Is there a gap in a qutrit chain with the moves 01 ↔ 22, 02 ↔ 10 and 11 ↔ 21?

Each site of an infinite chain has the states |0⟩, |1⟩, |2⟩, and H = Σhᵢ, where hᵢ acts on 2 consecutive sites as P₁ + P₂ + P₃ + P₄, with orthogonal projectors on
P₁: 2|01⟩ − 3|22⟩
P₂: |02⟩ − 3|10⟩
P₃: |11⟩ − 2|21⟩
P₄: the span of |12⟩, |20⟩
Bound Δ, the infimum of the positive spectrum over all finite defects and domain walls between zero-energy states.

All bounds are rounded outwards (lower ones down, upper ones up). The percentage width comes from the printed bounds, as does the percentage after “at least”, which is rounded down.

Up to period 3, the repeating pattern on which no term acts is 0.

Upper bounds. H maps a finite defect in such patterns only to other shapes and positions of it, and any positive level among these is at least Δ (z is the Bloch phase per step, tried at ±1). A search of hundreds of defects for low levels gave this example:
- …000 1 000… reaches more than 1000 shapes. Keeping 3, 10, 40, 200, 1000 of them, always adding the narrowest neighbour (widths up to 2, 3, 4, 6, 7), and minimizing ⟨H²⟩/⟨H⟩, which ignores zero modes, gives Δ ≤ 0.760, 0.743, 0.740, 0.740, 0.740, the last at z = 1.

On 3 sites, h₁+h₂ splits the strings on which it acts into connected classes:
001 022 102 110 202 210: [[40,−60,0,0,0,0], [−60,103,−39,0,0,0], [0,−39,130,−39,0,0], [0,0,−39,143,0,−52], [0,0,0,0,143,−39], [0,0,0,−52,−39,221]]/130, eigenvalues 0.000329, 0.611, 0.909, 1.09, …
002 010 220: [[13,−39,0], [−39,157,−60], [0,−60,220]]/130, characteristic polynomial (x − 1)(65x² − 130x + 2), eigenvalues (65 − 3√455)/65, 1, (65 + 3√455)/65
011 021 101 111 121 122 211 221: [[66,−52,0,0,0,0,0,−60], [−52,117,−39,0,0,0,0,0], [0,−39,157,0,0,−60,0,0], [0,0,0,52,−52,0,−52,0], [0,0,0,−52,234,0,0,0], [0,0,−60,0,0,220,0,0], [0,0,0,−52,0,0,130,−52], [−60,0,0,0,0,0,−52,194]]/130, eigenvalues 0.0586, 0.155, 0.747, 1, …
012 201 222: [[17,0,−6], [0,17,−6], [−6,−6,18]]/13, eigenvalues 9/13, 17/13, 2
020 100: [[11,−3], [−3,9]]/10, characteristic polynomial 10x² − 20x + 9, eigenvalues (10 − √10)/10, (10 + √10)/10
112 212: [[6,−2], [−2,9]]/5, eigenvalues 1, 2
120: 2
200: 1

Lower bounds. Let εₘ be the least nonzero level of m consecutive terms with open ends. Terms more than 1 apart commute, so their products are ≥ 0, and ‖h‖ ≤ 1. Squaring the block and adding its translates, as Knabe did, then gives Δ ≥ (mεₘ − 1)/(m − 1), which no length below makes positive. More flexibly, a semidefinite program makes Σᵢⱼhᵢhⱼ/(m − |i − j|) − γΣhᵢ/m + Y⊗1 − 1⊗Y ≥ 0 on the block, where Y acts on the excited states of m − 1 terms, within each class of strings that they connect. Over all translates Y cancels and only distant products are missing, so H² ≥ γH and Δ ≥ γ.
m | largest matrix | εₘ ≥ | in the class of | unknowns in Y | γ | seconds
2 | 8 | 0.000329 | 001 | 5 | fails (≈ −0.61) | 0.03
3 | 27 | 0.00547 | 0001 | 77 | 0.454 | 0.1
4 | 184 | 0.00556 | 00001 | 775 | 0.659 | 1

What mattered at m = 4. Each version of that inequality is limited by a worst block state (uncertified), whose products at distance 0, 1, … add up to about the best γ, in units of its energy. With Y = 0 it has 1, 46, 49, 4% of its energy on successive terms, whereas Y forces equal shares.
version | % of its energy in the leading parts of h | products by distance | γ
Y = 0 | P₁: 47, P₄: 29, P₂: 21, P₃: 3 | 1.000, −1.349, 0.038, 0.0003 | none
no products beyond distance 1 | P₄: 51, P₃: 47, P₂: 1, P₁: 1 | 1.000, −0.769 | 0.231
full | P₄: 53, P₃: 44, P₂: 3, the rest: <1 | 1.000, −0.701, 0.240, 0.121 | 0.659

So 0.659 ≤ Δ ≤ 0.740, a width of 11% of the upper bound. The level ε₄ ≤ 0.00557, with 1, 46, 49, 4% of its energy on successive terms, lies at least 99% below Δ: the ends put it inside the bulk gap.